Lattice gas on the strained kagome lattice, with V₁, V₂, V₃ and ε_B

The infinite strained kagome lattice has sites (1,−1), (1,1) of type A and (2,0) of type B, repeated with periods (4,0) and (2,2), with metric R² = x² + 4y². Each site has an occupation n = 0 or 1, and H = Σ V nᵢnⱼ, counting each pair once, with couplings labelled by symmetry class. A particle also costs ε_B on type B.

class | R² | example | pairs per site
1 | 4 | (−1,1) to (1,1), A–A | 2/3
2 | 5 | (1,1) to (2,0), A–B | 4/3
3 | 13 | (1,1) to (−2,0), A–B | 4/3

Bound the least energy per site E₀ at each density θ from 0 to 1, for (V₁, V₂, V₃, ε_B) = (12, 9, 2, 10), (5, 2, 1, 4) and (10, 1, −3, 0).

With spatial averages θ = ⟨n⟩ and P = ⟨nᵢnⱼ⟩, the energy per site is E = (2/3)V₁P₁ + (4/3)V₂P₂ + (4/3)V₃P₃ + (1/3)ε_B θ_B. An inequality that holds in every state of a small cluster can be averaged over all the cluster's symmetry images. That makes it a linear constraint on these moments in any configuration, periodic or not. Below, a, b, c, … are the values on a cluster's sites, in order, and brackets give the classes of their pairs. Coexisting domains of two structures attain the chord between their points (θ, E). Kanamori's method proves a chord to be E₀ by writing E minus the chord as a sum of nonnegative terms. Overall θ = (2θ_A + θ_B)/3.

For (12, 9, 2, 10), E = (10/3)θ_B + 8P₁ + 12P₂ + (8/3)P₃. A search of periodic cells suggests these structures, with moments (θ_A, θ_B, P₁, P₂, P₃):
I: the empty lattice; (0, 0, 0, 0, 0); θ = 0, E = 0
II: particles only at (1,−3), (1,−1), (1,1), (3,3), (3,5), with periods (4,0), (2,10) (15-site cell); (1/2, 0, 0, 0, 0); θ = 1/3, E = 0
III: particles on type A and vacancies on type B; (1, 0, 1, 0, 0); θ = 2/3, E = 8
IV: the full lattice; (1, 1, 1, 1, 1); θ = 1, E = 26

Chord I–II is exact, as E = (10/3)θ_B + 8P₁ + 12P₂ + (8/3)P₃ ≥ 0.
On the pair a (−1,1), b (1,1) [types AA; in class 1], L₁ = ⟨(1−a)(1−b)⟩ = 1 − 2θ_A + P₁ ≥ 0.
On the triangle a (−1,1), b (1,1), c (0,2) [types AAB; ab in class 1; ac, bc in 2], the integer N = a+b+c has ⟨N⟩ = 2θ_A + θ_B and ⟨N²⟩ = 2θ_A + θ_B + 2P₁ + 4P₂, so (N−1)(N−2) ≥ 0 gives L₂ = 1 − 2θ_A − θ_B + P₁ + 2P₂ ≥ 0.
Chord II–III is exact, as E − (24θ − 8) = (10/3)L₁ + (14/3)L₂ + (8/3)P₂ + (8/3)P₃ ≥ 0.
On (−2,0), (1,1) [types BA; in class 3], L₃ = ⟨(1−a)(1−b)⟩ = 1 − θ_A − θ_B + P₃ ≥ 0.
On (2,0), (1,1) [types BA; in class 2], L₄ = ⟨(1−a)(1−b)⟩ = 1 − θ_A − θ_B + P₂ ≥ 0.
Chord III–IV is exact, as E − (54θ − 28) = 8L₁ + (8/3)L₃ + 12L₄ + (16/3)(1 − θ_A) ≥ 0.

So at chemical potential μ the ground state has θ = 1/3 for 0 < μ < 24 and θ = 2/3 for 24 < μ < 54. A linear program at fixed θ also bounds E₀, starting from the range that the one-site moments leave each term alone (Fréchet's inequalities). At the θ of II and III these already give E₀ ≥ 0 and 8, which they attain. The L add nothing there.

For (5, 2, 1, 4), E = (4/3)θ_B + (10/3)P₁ + (8/3)P₂ + (4/3)P₃. The candidates are:
I: θ = 0, E = 0
II: θ = 1/3, E = 0
V: vacancies only where x − y ≡ 0 mod 4 (3-site cell); (1/2, 1, 0, 1/2, 1/2); θ = 2/3, E = 10/3
IV: θ = 1, E = 26/3

Chord I–II is exact, as E = (4/3)θ_B + (10/3)P₁ + (8/3)P₂ + (4/3)P₃ ≥ 0.
On (2,0), (−1,1), (1,1) [types BAA; bc in 1; ac in 2; ab in 3], (a+b+c−1)(a+b+c−2) ≥ 0 gives L₅ = 1 − 2θ_A − θ_B + P₁ + P₂ + P₃ ≥ 0.
Chord II–V is exact, as E − (10θ − 10/3) = (4/3)L₁ + (2/3)L₂ + (4/3)L₅ ≥ 0.
Chord V–IV is exact, as E − (16θ − 22/3) = (10/3)L₁ + (4/3)L₃ + (8/3)L₄ ≥ 0.
So θ = 1/3 for 0 < μ < 10 and θ = 2/3 for 10 < μ < 16.

For (10, 1, −3, 0), E = (20/3)P₁ + (4/3)P₂ − 4P₃. The candidates are:
I: θ = 0, E = 0
VI: particles only where x ≡ 0 mod 3 (9-site cell); (1/3, 1/3, 0, 0, 1/3); θ = 1/3, E = −4/3
V: θ = 2/3, E = −4/3
IV: θ = 1, E = 4

On the sites of L₃, L₆ = ⟨b(1−a)⟩ = θ_A − P₃ ≥ 0.
On the sites of L₅, (b+c−a)(b+c−a−1) ≥ 0 gives L₇ = θ_B + P₁ − P₂ − P₃ ≥ 0.
Chord I–VI is exact, as E + 4θ = (8/3)L₆ + (4/3)L₇ + (16/3)P₁ + (8/3)P₂ ≥ 0.
Chord VI–V is exact, as E + 4/3 = (4/3)L₂ + (8/3)L₆ + (4/3)L₇ + 4P₁ ≥ 0.
Chord V–IV is exact, as E − (16θ − 12) = (20/3)L₁ + (4/3)L₄ + 4L₆ + 4(1 − θ_B) ≥ 0.
So θ = 1/3 for −4 < μ < 0 and θ = 2/3 for 0 < μ < 16.

The searches whose results were kept took under 0.01 s, with candidate clusters and inequalities already listed.